The best order of 5 unequal inverse-square repellers in a quartic well

5 classical particles move on the x axis: 3 of kind A (charge q = 1, trap energy 0.25x⁴), 1 of kind B (charge q = 2, trap energy 0.5x⁴) and 1 of kind C (charge q = 6, trap energy 1.5x⁴). A pair at distance r adds qq′/r². Find the order in the ground state, and enclose its energy E₀.

Bounds, including the cost of other orders, are rounded outwards (lower ones down, upper ones up), and the closest rival's energy down and its slack up. Percentages come from the printed bounds.

In a fixed order each pair energy is convex in x′ − x, so it lies above its tangent at trial positions, a constant force 2qq′/r³. The particles then decouple. With G the net force on one from the others, minimizing qx⁴/4 − Gx gives E ≥ E_trial − Σ [qx⁴/4 − Gx + ¾(G⁴/q)^(1/3)] for that whole order. Take ABACA at −2.002, −1.172, −0.347, 0.826, 1.992. For each later particle, a row gives the distance, the pair energy and the force on that particle.
A₁ | 0.83, 2.9032, 6.996 | 1.655, 0.3651, 0.441 | 2.828, 0.7502, 0.531 | 3.994, 0.0627, 0.031
B₂ | 0.825, 2.9385, 7.124 | 1.998, 3.006, 3.009 | 3.164, 0.1998, 0.126
A₃ | 1.173, 4.3607, 7.435 | 2.339, 0.1828, 0.156
C₄ | 1.166, 4.4132, 7.57
particle | G | qx³ | slack
A₁ | −7.999 | −8.024 | 2.6×10⁻⁵
B₂ | −3.263 | −3.22 | 0.00011
A₃ | −0.026 | −0.042 | 0.00038
C₄ | 3.405 | 3.381 | 2.3×10⁻⁵
A₅ | 7.883 | 7.904 | 1.9×10⁻⁵
The rows' pair energies sum to 4.0812 + 6.1443 + 4.5435 + 4.4132, and the trap adds 9.5976. The minimum for ABACA is therefore in [28.7792, 28.7798].

trial for ABACA | lower | upper | gap/E₀
equal spacing 1 from −2.1, matched to the equilibrium | 16 | 31 | 52%
equilibrium rounded to 0.1 | 25.4 | 29.0 | 13%
equilibrium rounded to 0.01 | 28.57 | 28.79 | 0.76%
equilibrium rounded to 0.001 | 28.77925 | 28.77979 | 0.0019%

The closest rival, AABCA, taken at −2.03, −1.36, −0.56, 0.82, 1.99, has the unbalanced forces −0.093, 0.141, 0.05, 0.008, −0.063, so it can't go below its energy less its slack, 29.170 − 0.004 = 29.166. Certifying all 10 orders (up to reflection) at their equilibria, in interval arithmetic, took 0.01 s.
rank | order | spacings | E, at least
1 | ABACA | 0.83, 0.83, 1.17, 1.17 | 28.77975
2 | AABCA | 0.67, 0.80, 1.38, 1.17 | 29.170
3 | ACAAB | 1.16, 1.14, 0.66, 0.79 | 29.262
4 | ABAAC | 0.80, 0.77, 0.65, 1.11 | 29.362
5 | AABAC | 0.65, 0.77, 0.81, 1.13 | 29.463
6 | AACBA | 0.68, 1.13, 1.37, 0.84 | 29.692
7 | AACAB | 0.68, 1.12, 1.16, 0.82 | 29.89
8 | AAABC | 0.65, 0.62, 0.78, 1.32 | 29.94
9 | BAAAC | 0.76, 0.62, 0.64, 1.09 | 30.02
10 | AAACB | 0.67, 0.66, 1.14, 1.32 | 30.11
The first equilibrium's energy is at most 28.77976. So 28.77975 ≤ E₀ ≤ 28.77976, and the ground state is ABACA. Any inequivalent order costs at least 0.39 more, about 1.4% of E₀.